Two protons and four neutrons in the 0d5/2 shell with a repulsion in J = 4 pairs alone: bounds on the lowest I = 2, T = 1 level

Two protons and four neutrons occupy one j = 5/2 orbit, a finite basis of 12 states. In MeV,
H = n₄,
where n_J counts the pairs of angular momentum J = 0, …, 5 (isospin 1 for even J, 0 for odd). The lowest level thus has as few J = 4 pairs as its quantum numbers permit. Bound E, the lowest of the five levels with total spin I = 2 and isospin T = 1.

Bounds are rounded outwards (lower ones down, upper ones up). Gaps and percentages come from the printed numbers.

⟨H⟩ depends only on the mean n_J ≥ 0, so minimizing it under any conditions that every state obeys bounds E from below. There are 6·5/2 = 15 pairs, so E ≥ 15·0 = 0. Written as a sum over pairs, T² fixes Y = n₀ + n₂ + n₄ at T(T + 1)/2 + 3·6·4/8 = 10. Likewise I² fixes X = 2 n₁ + 6 n₂ + 12 n₃ + 20 n₄ + 30 n₅ at I(I + 1) + 6·4·j(j + 1) = 6 + 210 = 216. These sum rules give 0.42, at n₂ = 67/7, n₄ = 3/7 and n₅ = 5.

The square of the rank-k multipole operator (k = 2, …, 5) can't be negative. Recoupled into pairs, it is G_k = 6 + 2 Σ R_k(J) n_J ≥ 0, with R_k(J) = −6(−1)^J{5/2 5/2 J; 5/2 5/2 k} (a 6j symbol). The isovector one (k ≥ 1) is G′_k = 18 + 2 (Σ_(J even) − 3 Σ_(J odd)) R_k(J) n_J ≥ 0. The SO(5) quasi-spin Casimir gives n₀ = [(6 − v)(12 − v)/4 + t(t + 1) − 2]/6 at seniority v and reduced isospin t. State counting allows (v, t) = (2, 1), (4, 1) and (4, 0), with n₀ = 5/3, 2/3 and 1/3, so 1/3 ≤ n₀ ≤ 5/3.

Of these 11 inequalities the minimum violates four. Each step imposes the violated one that raises the bound most. Bounds come from the unrounded minima.
1. G′₁ = 18 − (70 n₀ − 186 n₁ + 46 n₂ − 66 n₃ − 10 n₄ + 150 n₅)/35 is −15.9 there. Imposing G′₁ ≥ 0 gives E ≥ 2.91, at n₂ = 397/56, n₃ = 139/72, n₄ = 163/56 and n₅ = 221/72. In its place, G₅ (which was −0.84) would give 1.03, G₄ (which was −3.5) would give 0.88 and n₀ ≥ 1/3 would give 0.57.
2. Imposing n₀ ≥ 1/3 gives E ≥ 3.05, at n₀ = 1/3, n₂ ≈ 6.61, n₃ = 139/72, n₄ = 171/56 and n₅ = 221/72. In its place, G₄ (which was −0.17) would give 2.93.
Now all 11 hold. The linear program's multipliers give a certificate, in which no term after the first is negative in this sector. Using Σ n_J = 15,
H = 171/56 + (5/32) G′₁ + (3/7) (n₀ − 1/3) + (23/28) (Y − 10) + (3/56) (X − 216) ≥ 171/56.
Leaving out one group at a time, the linear program falls to 2.03 without the G′_k and to 2.93 without seniority, and can spare the even-rank G_k or the odd-rank G_k.

Trial states in this sector bound E from above. One of greatest G₂, with n_J ≈ 1.54, 1.13, 4.07, 0.82, 4.39, 3.06, gives E ≤ 4.40. The best I = 2, T = 1 vector in 24 determinants (10 ms), with n_J ≈ 0.39, 0.73, 5.50, 1.60, 4.10, 2.68, gives E ≤ 4.11. The best vector's excess of 1.06 MeV over 3.05 comes from the certificate's terms (multiplier times value in the unrounded state), led by (5/32)·6.54 for G′₁ (96%) and (3/7)·0.0616 for (n₀ − 1/3) (2%). The other 2% is rounding.

For O of the form a†a†a† (T1) or a†a†a (T2), the three-body terms of O†O + OO† ≥ 0 cancel, which leaves 25 matrix conditions on the n_J, of size ≤ 6. Another minimum of the linear program violates eight, above all T2 at rank 7/2 and isospin 1/2. That one implies 40 n₀ + 174 n₁ − 52 n₂ + 184 n₃ + 25 n₄ − 55 n₅ ≥ 0, where step 2 has −68, and this cut alone gives 3.28. With all 25, a minimum (uncertified) has n_J ≈ 0.33, 0.56, 5.84, 1.67, 3.83, 2.78.
conditions | E ≥ | gap | time
sum rules | 0.42 | 195% | <1 ms
linear program | 3.05 | 56% | 2 ms
+ T1 | 3.55 | 30% | 20 ms
+ T2 | 3.82 | 15% | 50 ms
Gaps to the upper bound are shares of the 1.89 MeV of binding below 6.00, the mean energy of all T = 1 states. So 3.82 ≤ E ≤ 4.11 MeV, with the lower bound from the T2 row, whose own certificate isn't printed.

Nearby spins have these numbers of levels, two lower bounds and upper bound.
I | levels | linear program | + T1, T2 | E ≤
0 | 2 | 2.73 | 3.74 | 4.23
1 | 1 | 2.98 | 3.82 | 4.47
2 | 5 | 3.05 | 3.82 | 4.11
3 | 3 | 3.37 | 3.91 | 4.58
4 | 5 | 3.80 | 4.28 | 4.77
5 | 2 | 4.33 | 4.76 | 5.61
6 | 3 | 4.98 | 5.37 | 5.87
7 | 1 | 5.87 | 6.19 | 6.93
The lowest T = 1 level lies at or below 4.11. Run on all 9 possible spins, listed or not, the linear program leaves I ≤ 4 for it, the least bound among the rest being 4.33 at I = 5. Adding T1 and T2 leaves I ≤ 3, the least bound among the rest being 4.28 at I = 4.